Delsarte–Yudin bounds for 28 axes on ℝP² with the frame potential (1 − r²)^(5/2)

N = 28 undirected axes in ℝ³ act as classical particles. Two at an angle θ have the distance r = sin θ. The energy E sums (1 − r²)^(5/2) over all 378 pairs, and E₀ is its minimum. Particles may coincide.

Bounds are rounded outwards (lower ones down, upper ones up). Gaps and the slack on the trial come from the printed bounds, and shares of the slack are rounded so that they add up.

With t = cos²θ, a pair has f(t) = t^(5/2). The zonal polynomials of ℝP² are P₁ = (3t − 1)/2, P₂ = (35t² − 30t + 3)/8, P₃ = (231t³ − 315t² + 105t − 5)/16, P₄ = (6435t⁴ − 12012t³ + 6930t² − 1260t + 35)/128, P₅ = (46189t⁵ − 109395t⁴ + 90090t³ − 30030t² + 3465t − 63)/256, … By the addition theorem, each structure factor S_k = 1 + (1/14) Σ_pairs P_k(t) is a sum of squares. For h = Σ c_k P_k,
E = 392 c₀ − 14 h(1) + Σ_pairs (f − h) + 14 Σ_(k≥1) c_k S_k,
so E₀ ≥ 392 c₀ − 14 h(1) if h ≤ f and c₁, c₂, … ≥ 0. Numerically f = 0.167 + 0.521 P₁ + 0.281 P₂ + 0.0339 P₃ − 0.00316 P₄ + 0.000732 P₅ − 0.000242 P₆ + … The negative P₄ term rules out h = f.

Linear programs find h, and interval arithmetic proves h ≤ f. The dual optimum (uncertified) gives a particle w partners at each contact point t, and its first negative S_k shows the least degree worth trying next.
degree | t (w) with w ≥ 0.01 | f(t) | lower bound | next S_k ≤ −0.002 (k ≤ 30) | seconds
1 | 0.309 (27) | 0.053 | 20.0 | S₂ = −8.9 | 0.04
2 | 0 (11.9), 0.552 (15.1) | 0, 0.226 | 47.84 | S₃ = −6.7 | 0.04
3 | 0 (10), 0.429 (15.2), 1 (1.8) | 0, 0.121, 1 | 50.862 | S₅ = −1.1 | 0.04
5 | 0 (8.3), 0.044 (2.1), 0.438 (14.8), 1 (1.8) | 0, 0.0004, 0.127, 1 | 50.908 | S₉ = −0.66 | 0.05
9 | 0 (6.3), 0.019 (4), 0.437 (14.9), 1 (1.8) | 0, 5×10⁻⁵, 0.126, 1 | 50.909 | S₁₃ = −0.22 | 0.06
13 | 0 (5.8), 0.016 (4.6), 0.437 (14.9), 1 (1.8) | 0, 3×10⁻⁵, 0.126, 1 | 50.909 | S₁₇ = −0.14 | 0.07
18 | 0 (5.5), 0.013 (4.1), 0.029 (0.78), 0.437 (14.9), 1 (1.8) | 0, 2×10⁻⁵, 0.0001, 0.126, 1 | 50.909 | – | 0.1

The best of 300 descents puts the particles on 17 sites, to within r = 0.02: 11 sites holding 2 and 6 sites holding 1. Between sites t runs from 6×10⁻⁵ to 0.9973. Its S_k start 0.00012, 0.0038, 0.011, 5.0, 0.50, 1.5. Its verified energy gives 50.909 ≤ E₀ ≤ 51.137. Random positions average 63.00, so the correlation energy (the amount that the upper bound saves) is 11.86. Relative to the correlation energy, the gap is 263% at degree 1, 28% at 2, 2.3% at 3, 1.9% at 5, 1.9% at 9, 1.9% at 13 and 1.9% at 18.

A short certificate is exactly
h = 0.16557 + 0.5173 P₁ + 0.2792 P₂ + 0.0349 P₃ + 0.003 P₅,
with h ≤ f proved on 13 subintervals. It has h(1) = 0.99997 against f(1) = 1, so E₀ ≥ 50.903. Its slack on the trial is 0.234. From unrounded values, the S_k supply 18.1% of that, including S₂ (6.4%), S₃ (2.2%) and S₅ (9.1%). The table shares out the rest, assigning the trial's pairs to the nearest local minimum of f − h.
t | P₁, P₂, P₃, P₅ | f | h | pairs | share of slack
0 | −0.5, 0.375, −0.313, −0.246 | 0 | −0.00002 | 94 | 1.1%
0.049 | −0.427, 0.202, −0.037, 0.174 | 0.00053 | 0.00052 | 80 | 4.9%
0.439 | 0.159, −0.428, −0.004, −0.067 | 0.12769 | 0.12769 | 175 | 32.4%
1 | 1, 1, 1, 1 | 1.00000 | 0.99997 | 29 | 43.5%

The same h gives E₀ ≥ 0.082785N² − 0.499985N for every N.
N | lower | trial's sites × occupancy | upper
26 | 42.963 | 10×2 + 6×1 | 43.168
27 | 46.850 | 10×2 + 7×1 | 47.072
28 | 50.903 | 11×2 + 6×1 | 51.137
29 | 55.122 | 11×2 + 7×1 | 55.354
30 | 59.506 | 3×3 + 8×2 + 5×1 | 59.718

Must particles come close? If all pairs have r ≥ r₀, h ≤ f is only needed there, and degree 30 gives E ≥ 50.948 for r₀ = 0.1, E ≥ 51.053 for r₀ = 0.2 and E ≥ 51.179 for r₀ = 0.3. The last exceeds the upper bound, so every ground state has a pair with r < 0.3.